Sharing the kinetic energy among the terms of the potential 10r² + r³ + r⁴

In the continuum in three dimensions, H = −∇² + V(r) (ħ = 1, mass ½), with V(r) = 10r² + r³ + r⁴. Bound the lowest level E for ℓ = 1, ℓ = 3 and ℓ = 5 by splitting H into three one-term problems. Errors, in brackets, are relative to the kinetic energy.

Bounds are rounded outwards (lower ones down, upper ones up), and the scaled levels ε are rounded down. Errors come from the printed numbers.

Give each term a share x of T = −∇². The lowest level of a sum is at least the sum of the lowest levels, which by scaling are √10 √x ε for 10r², x^(3/5) ε for r³ and x^(2/3) ε for r⁴. Each ε is the level for coefficients of unit size. It depends on λ, where the centrifugal term is (λ² − ¼)/r². For r², ε = 2 + 2λ. Validated node counts bound ε from below in the other cases. The best shares make ⟨T⟩ equal in the pieces' own ground states. Next, λ²/r² can have its own shares y, so that a piece's kinetic part is proportional to x(−d²/dr² − 1/(4r²)) + yλ²/r², and its own λ is λ√(y/x). The best y make the pieces agree on ⟨1/r²⟩ too. Moments are uncertified, as is a piece's slack, which is its energy in the true state minus its lowest level. Errors are measured from the middle of the true level's interval.

For ℓ = 1, λ = 1.5, and the true level has 17.272472 < E < 17.272473, ⟨T⟩ ≈ 9.12 and ⟨1/r²⟩ ≈ 2.40. With ε = 5, 6.19185 and 7.10844, equal shares give 9.129 + 3.203 + 3.417, or E ≥ 15.74 (17%), and ⟨T⟩ ≈ 13.7, 5.77 and 6.83. Shares 0.753, 0.106 and 0.141 give 13.7204 + 1.6107 + 1.9257, or E ≥ 17.256 (0.18%), with ⟨T⟩ ≈ 9.11, 9.12 and 9.10, and ⟨1/r²⟩ ≈ 2.43, 2.34 and 2.27. With both kinds of share:
term | x | y | own λ | ε | level | ⟨1/r²⟩ | share of slack
10r² | 0.73 | 0.773 | 1.5435 | 5.08709 | 13.74456 | 2.40 | 28%
r³ | 0.11 | 0.101 | 1.4373 | 6.01304 | 1.59930 | 2.39 | 8%
r⁴ | 0.16 | 0.126 | 1.3311 | 6.51703 | 1.92072 | 2.40 | 64%
This sums to E ≥ 17.2645 (0.087%), so y removes 52% of the error. The radial function r exp(−½(r/b)²) has ⟨H⟩ ≈ 2.5/b² + 25b² + 4.51352b³ + 8.75b⁴. At b = 0.523 that is 9.13980 + 6.83823 + 0.64568 + 0.65466, so E ≤ 17.2784 (0.065%). The radial function r exp(−½(r/b)^2.1) has ⟨H⟩ ≈ 2.7623715/b² + 22.64313b² + 3.86989b³ + 7.081025b⁴. At b = 0.55 that is 9.131807 + 6.849547 + 0.643853 + 0.647958, so E ≤ 17.27317 (0.0076%).

For ℓ = 3, λ = 3.5, and the true level has 32.036069 < E < 32.036070, ⟨T⟩ ≈ 17.2 and ⟨1/r²⟩ ≈ 1.08. With ε = 9, 12.2734 and 14.9234, equal shares give 16.43 + 6.35 + 7.17, or E ≥ 29.9 (12%), and ⟨T⟩ ≈ 24.6, 11.4 and 14.3. Shares 0.686, 0.12 and 0.194 give 23.5724 + 3.4393 + 5.0011, or E ≥ 32.012 (0.14%), with ⟨T⟩ ≈ 17.2, 17.2 and 17.2, and ⟨1/r²⟩ ≈ 1.09, 1.07 and 1.05. With both kinds of share:
term | x | y | own λ | ε | level | ⟨1/r²⟩
10r² | 0.63 | 0.7 | 3.6893 | 9.37864 | 23.54020 | 1.08
r³ | 0.13 | 0.117 | 3.3204 | 11.7014 | 3.44036 | 1.08
r⁴ | 0.24 | 0.183 | 3.0562 | 13.0732 | 5.04881 | 1.08
This sums to E ≥ 32.0293 (0.039%), so y removes 72% of the error. The radial function r³ exp(−½(r/b)^2.1) has ⟨H⟩ ≈ 5.0923677/b² + 39.78417b² + 8.54739b³ + 19.17837b⁴. At b = 0.544 that is 17.207666 + 11.773568 + 1.376037 + 1.679606, so E ≤ 32.03688 (0.0047%).

For ℓ = 5, λ = 5.5, and the true level has 47.46598 < E < 47.46599, ⟨T⟩ ≈ 25.8 and ⟨1/r²⟩ ≈ 0.715. With ε = 13, 18.9161 and 23.9406, equal shares give 23.73 + 9.78 + 11.51, or E ≥ 45.0 (9.6%), and ⟨T⟩ ≈ 35.6, 17.6 and 23.0. Shares 0.635, 0.128 and 0.237 give 32.7590 + 5.5101 + 9.1685, or E ≥ 47.437 (0.11%), with ⟨T⟩ ≈ 25.8, 25.8 and 25.8, and ⟨1/r²⟩ ≈ 0.722, 0.710 and 0.699. With both kinds of share:
term | x | y | own λ | ε | level | ⟨1/r²⟩
10r² | 0.57 | 0.647 | 5.8597 | 13.7194 | 32.75462 | 0.715
r³ | 0.14 | 0.126 | 5.2178 | 17.951 | 5.51779 | 0.716
r⁴ | 0.29 | 0.227 | 4.8661 | 20.9706 | 9.18776 | 0.715
This sums to E ≥ 47.4601 (0.023%), so y removes 80% of the error. The radial function r⁵ exp(−½(r/b)^2.1) has ⟨H⟩ ≈ 7.473131/b² + 56.555b² + 14.17397b³ + 36.6719b⁴. At b = 0.538 that is 25.81892 + 16.36951 + 2.20718 + 3.07229, so E ≤ 47.4679 (0.0074%).